Stark shift of 3-cyanophenol at 1 kV/cm

Treat 3-cyanophenol (SMILES N#Cc1cccc(O)c1), with the dihedral C(on the substituted side)–C–O–H near 180°, as a rigid rotor with principal axes a, b and c, ignoring nuclear spin and any torsion or inversion (whose tunnelling can average away a component of a real dipole). Its calculated dipole (B3LYP/def2-SVPD) is 5.45 D along the a axis and 2.23 D along the b axis. With no angular momentum about the field, a state is a function of the field's direction n = (x, y, z) in the frame (a, b, c). In GHz, with its rounded rotational constants, a coupling of 0.5034 per D·kV/cm and L = −i n×∇ on the unit sphere,

H = 3.39 L_x² + 1.2 L_y² + 0.886 L_z² − 2.74x − 1.12y.

Bound its lowest eigenvalue E, and how well 1 kV/cm orients the dipole. All claims are about this model, not about experiment.

Bounds, including derived ones and any figure marked "at least", are rounded outwards (lower ones down, upper ones up), and the field term's minimum is rounded down. Gaps and percentages come from the printed bounds.

The field term alone gives E ≥ −2.96007. To use the kinetic energy, take Barta's bound E ≥ min Hψ/ψ with ψ = exp(k·n). The linear part of this local energy is (2.086k_x − 2.74)x + (4.276k_y − 1.12)y, when k_z = 0, and the rest is −3.39(n×k)_x² − 1.2(n×k)_y² − 0.886(n×k)_z². Cancelling the linear part, with k ≈ (1.31, 0.262, 0), proves E ≥ −2.31. The better choice k = (0.8, 0.2, 0) has

Hψ/ψ ≈ −1.0712x − 0.2648y − 0.0354x² + 0.2835xy − 0.567y² − 0.9036z².

Add 0.904(x² + y² + z² − 1), which is zero, and complete the squares:

0.8686(x + 0.1632y − 0.6167)² + 0.3138(y − 0.1433)² + 0.0004z² − 1.2407.

Done in exact fractions, this gives E ≥ −1.241.

From above, k = (1, 0.23, 0) has |⟨n⟩| = coth 2|k| − 1/(2|k|) = 0.546275, with |k| = 1.02611, and energy (0.546275/1.02611)(1.043·1² + 2.138·0.23² − 2.74·1 − 1.12·0.23). Hence E ≤ −0.9803.

For a convergent ladder, keep the spherical harmonics up to J, and within the rest replace the field term by its minimum, about −2.96007. That lowers H and leaves only shell J + 1 coupled; higher shells lie above 0.886(J + 2)(J + 3) − 2.96007. At J = 0 the coupled levels solve E = −2.74²/[3(−0.874 − E)] − 1.12²/[3(1.316 − E)], the rest of shell 1 lies at 1.630, and the bound is the least of all these.

J | lower | Ritz (upper) | gap/|E| | time
0 | −2.2 | 0 | 222% | 6 ms
1 | −1.04 | −0.91 | 13% | 4 ms
2 | −0.9895 | −0.9873 | 0.22% | 6 ms
3 | −0.989000 | −0.988986 | 0.0014% | 7 ms
4 | −0.98899794 | −0.98899789 | 5.1×10⁻⁶% | 7 ms

So the exponentials miss E by 25% from below and 0.88% from above, and the ladder passes them at J = 1 and J = 2. Second-order perturbation theory, −(2.74²/2.086 + 1.12²/4.276)/3 = −1.297, is too low by at least 0.30. Harmonic libration about the field, with quanta 2.290 and 2.993, gives half their sum less 2.96007, or −0.3186, too high by at least 0.67. Taken alone, the dipole along a gives [−0.91990, −0.91989] and the dipole along b gives [−0.096312, −0.096311]; their sum is too low by at least 0.027.

E is concave in the field, and its slope against the relative field is −√(2.74² + 1.12²)⟨cos⟩, for the angle between dipole and field. At 0.99 and 1.01 kV/cm it is at least −0.97288 and −1.005187, against at most −0.988997 midway. So (−0.97288 + 0.988997)/0.01 ≤ √(2.74² + 1.12²)⟨cos⟩ ≤ (−0.988997 + 1.005187)/0.01, and for 3-cyanophenol ⟨cos⟩ lies in [0.5444, 0.5470]. The last Ritz state has ⟨n⟩ = (0.539, 0.123, 0), uncertified, for a dipole along (0.926, 0.378, 0). The next eigenvalue of this H, 2.086 above E without a field, lies in [2.412869, 2.412871] by the last row's matrices, which is 3.40186 to 3.40187 above it.

Gaps and ratios use the printed bounds unless stated. Intermediate decimals and uncertified values are each rounded from full precision, but the libration estimate uses the printed ones. The comparisons with E use the table's best bounds, which are tighter than the worked exponentials'.